Order of two Bloch levels at Γ in a tetragonal lattice with space group P4̄n2

A particle in the infinite continuum has H = −∇² + V, with

V = −0.2 C₁ − 0.4 C₂ − 0.3 C₃
C₁ = cos x cos z + cos y cos z
C₂ = sin x sin y sin z
C₃ = cos x sin 3z − cos y sin 3z

The coordinates are the phases bᵢ·r of the cell's reciprocal basis, so ∇² = ∂x² + ∂y² + 0.25∂z², with energies in units of ħ²b₁²/2m. Reciprocal vectors G = (h, j, l) have integer entries, and |G|² = h² + j² + 0.25l².

At Bloch vector k = (0, 0, 0), sector A is even under (x, y, z) → (y, −x, −z), and odd under (−x + π, y + π, z + π). Sector B is even under (−y + π, −x + π, −z + π), and odd under (−x + π, y + π, z + π). Bound their lowest levels, E_A and E_B, and Δ = E_B − E_A.

Bounds are rounded outwards (lower ones down, upper ones up). Percentages and bounds on Δ come from the printed numbers.

Term by term V ≥ −(0.2×2 + 0.4×1 + 0.3×2) = −1.4, and subdividing the cell proves V ≥ v = −0.626.

Sector A has symmetrized waves of kinetic energy 0.25, 1, 2, …, of which ten are needed.

function | kinetic energy t | mean square
f₁ = cos z | 0.25 | 1/2
f₂ = cos x + cos y | 1 | 1
f₃ = cos x cos 2z + cos y cos 2z | 2 | 1/2
f₄ = cos x sin 2z − cos y sin 2z | 2 | 1/2
f₅ = cos x cos y cos z | 2.25 | 1/8
f₆ = sin x sin y sin 2z | 3 | 1/8
f₇ = cos 2x cos z + cos 2y cos z | 4.25 | 1/2
f₈ = cos x sin 4z − cos y sin 4z | 5 | 1/2
f₉ = sin 2x sin y sin z + sin x sin 2y sin z | 5.25 | 1/4
f₁₀ = cos 2x sin 3z − cos 2y sin 3z | 6.25 | 1/2

C₁f₁ = (1/2) f₂ + (1/2) f₃
C₂f₁ = (1/2) f₆
C₃f₁ = (1/2) f₄ + (1/2) f₈
Vf₁ = −0.1 f₂ − 0.1 f₃ − 0.15 f₄ − 0.2 f₆ − 0.15 f₈
C₁f₂ = f₁ + 2 f₅ + (1/2) f₇
C₂f₂ = (1/2) f₉
C₃f₂ = (1/2) f₁₀
Vf₂ = −0.2 f₁ − 0.4 f₅ − 0.1 f₇ − 0.2 f₉ − 0.15 f₁₀

So f₁ has energy θ = 0.25, and squared couplings (after normalization) w₂ = 0.1²×2 = 0.02, w₃ = 0.1² = 0.01, w₄ = 0.15² = 0.0225, w₆ = 0.2²/4 = 0.01 and w₈ = 0.15² = 0.0225. Orthogonal to f₁ and f₂, H ≥ t + v ≥ 2 − 0.626 = 1.374. So E = 0.187 is a lower bound if the Schur complement of H − E on f₁ and f₂ is nonnegative. Each other function lowers that by at most the product of its couplings over t + v − E, which leaves 1/2 × [[a, b], [b, c]], with
a = 0.063 − 0.0325/1.187 − 0.01/2.187 − 0.0225/4.187 ≥ 0.0256
c = 1.626 − 0.04/1.437 − 0.01/3.437 − 0.02/4.437 − 0.0225/5.437 ≥ 1.5866
b = −0.2
As a > 0 and ac ≥ b², E_A ≥ 0.187. From above, f₁ + u f₂ has energy (0.25 − 0.4 u + 2 u²)/(1 + 2 u²), and u = 0.13 gives E_A ≤ 0.225.

Sector B starts at t = 0.25, 1, 2, …, of which 15 are needed.

function | t | mean square
g₁ = sin z | 0.25 | 1/2
g₂ = sin x sin y | 2 | 1/4
g₃ = cos x cos 2z − cos y cos 2z | 2 | 1/2
g₄ = cos x sin 2z + cos y sin 2z | 2 | 1/2
g₅ = cos x cos y sin z | 2.25 | 1/8
g₆ = sin x sin y cos 2z | 3 | 1/8
g₇ = cos 2x cos z − cos 2y cos z | 4.25 | 1/2
g₈ = cos 2x sin z + cos 2y sin z | 4.25 | 1/2
g₉ = cos x cos 4z − cos y cos 4z | 5 | 1/2
g₁₀ = sin 2x sin y sin z − sin x sin 2y sin z | 5.25 | 1/4
g₁₁ = cos 2x cos 3z − cos 2y cos 3z | 6.25 | 1/2
g₁₂ = sin 5z | 6.25 | 1/2
g₁₃ = sin 2x sin y sin 3z − sin x sin 2y sin 3z | 7.25 | 1/4
g₁₄ = cos x cos y sin 5z | 8.25 | 1/8
g₁₅ = cos 2x sin 5z + cos 2y sin 5z | 10.25 | 1/2

C₁g₁ = (1/2) g₄
C₂g₁ = (1/2) g₂ − (1/2) g₆
C₃g₁ = (1/2) g₃ − (1/2) g₉
Vg₁ = −0.2 g₂ − 0.15 g₃ − 0.1 g₄ + 0.2 g₆ + 0.15 g₉
C₁g₃ = (1/4) g₇ + (1/4) g₁₁
C₂g₃ = −(1/4) g₁₀ + (1/4) g₁₃
C₃g₃ = (1/2) g₁ − g₅ + (1/4) g₈ + (1/2) g₁₂ − g₁₄ + (1/4) g₁₅
Vg₃ = −0.15 g₁ + 0.3 g₅ − 0.05 g₇ − 0.075 g₈ + 0.1 g₁₀ − 0.05 g₁₁ − 0.15 g₁₂ − 0.1 g₁₃ + 0.3 g₁₄ − 0.075 g₁₅

Here θ = 0.25, and w₂ = 0.2²/2 = 0.02, w₃ = 0.15² = 0.0225, w₄ = 0.1² = 0.01, w₆ = 0.2²/4 = 0.01 and w₉ = 0.15² = 0.0225. Keeping g₁ and g₃, with E = 0.2016 below 1 − 0.626:
a = 0.0484 − 0.03/1.1724 − 0.01/2.1724 − 0.0225/4.1724 ≥ 0.01281
c = 1.7984 − 0.0225/1.4224 − 0.008125/3.4224 − 0.005/4.4224 − 0.025/5.4224 − 0.005/6.4224 − 0.0225/7.4224 − 0.005625/9.4224 ≥ 1.77005
b = −0.15
As a > 0 and ac ≥ b², E_B ≥ 0.2016. From above, g₁ + u g₃ has energy (0.25 − 0.3 u + 2 u²)/(1 + u²), and u = 0.085 gives E_B ≤ 0.2373.

So far −0.0234 ≤ Δ ≤ 0.0503, which leaves the order open. Now let P project on a sector's n functions of least kinetic energy, listed above or not. Ritz's upper bound ignores the rest. Schur's lower bound keeps the couplings to them, but lowers V to −0.626 among them. Aronszajn's lowers W = V + 0.626 ≥ 0 to WP(PWP)⁻¹PW, and also bounds the second level, which Temple's inequality needs.

sector | n | Ritz (upper) | Schur | Aronszajn | Temple | (upper − best lower)/splitting | time
A | 1 | 0.25 | 0.13 | 0.14 | −0.14 | 798% | 4 ms
A | 4 | 0.2067 | 0.1964 | 0.1967 | 0.1641 | 73% | 4 ms
A | 10 | 0.2030 | 0.1976 | 0.1977 | 0.1746 | 38% | 5 ms
A | 23 | 0.198328 | 0.198292 | 0.198292 | 0.197943 | 0.26% | 6 ms
A | 51 | 0.1982965 | 0.1982944 | 0.1982944 | 0.1982624 | 0.015% | 10 ms
A | 116 | 0.19829453 | 0.19829452 | 0.19829452 | 0.19829448 | 7.3×10⁻⁵% | 29 ms
B | 1 | 0.250 | 0.195 | 0.199 | −0.436 | 370% | 4 ms
B | 5 | 0.2205 | 0.2103 | 0.2106 | 0.1734 | 72% | 4 ms
B | 11 | 0.2170 | 0.2113 | 0.2115 | 0.1849 | 40% | 4 ms
B | 25 | 0.212118 | 0.212072 | 0.212073 | 0.211604 | 0.33% | 4 ms
B | 61 | 0.2120778 | 0.2120757 | 0.2120757 | 0.2120391 | 0.015% | 8 ms
B | 137 | 0.21207583 | 0.21207582 | 0.21207582 | 0.21207579 | 7.3×10⁻⁵% | 27 ms

Hence 0.01378129 ≤ Δ ≤ 0.01378131, and A is lower. Among all the levels at this k (uncertified), E_A is band 2 and E_B is band 3.

First-order perturbation theory gives Δ = 0, missing the splitting. Second order gives 0.25 − 0.02/0.75 − 0.0325/1.75 − 0.01/2.75 − 0.0225/4.75 ≈ 0.196389 for A, which is provably too low, by about 14% of |Δ|. For B it gives 0.25 − 0.0525/1.75 − 0.01/2.75 − 0.0225/4.75 ≈ 0.211627, which is provably too low, by about 3.3% of |Δ|.

Against E_A ≈ 0.198295, at n = 10 the Ritz value, 0.202974, is 0.004679 too high and the Schur bound, 0.197617, is 0.000678 too low. The omitted part of the state has mean kinetic energy 5.05 and mean potential −0.02 (uncertified), where the bound assumes −0.626. Giving every omitted function the least of their kinetic energies, 5, makes the Schur bound 0.197541, which multiplies its error by 1.1. Using the floor −1.4 instead makes the Schur bound 0.196409, which multiplies its error by 2.8.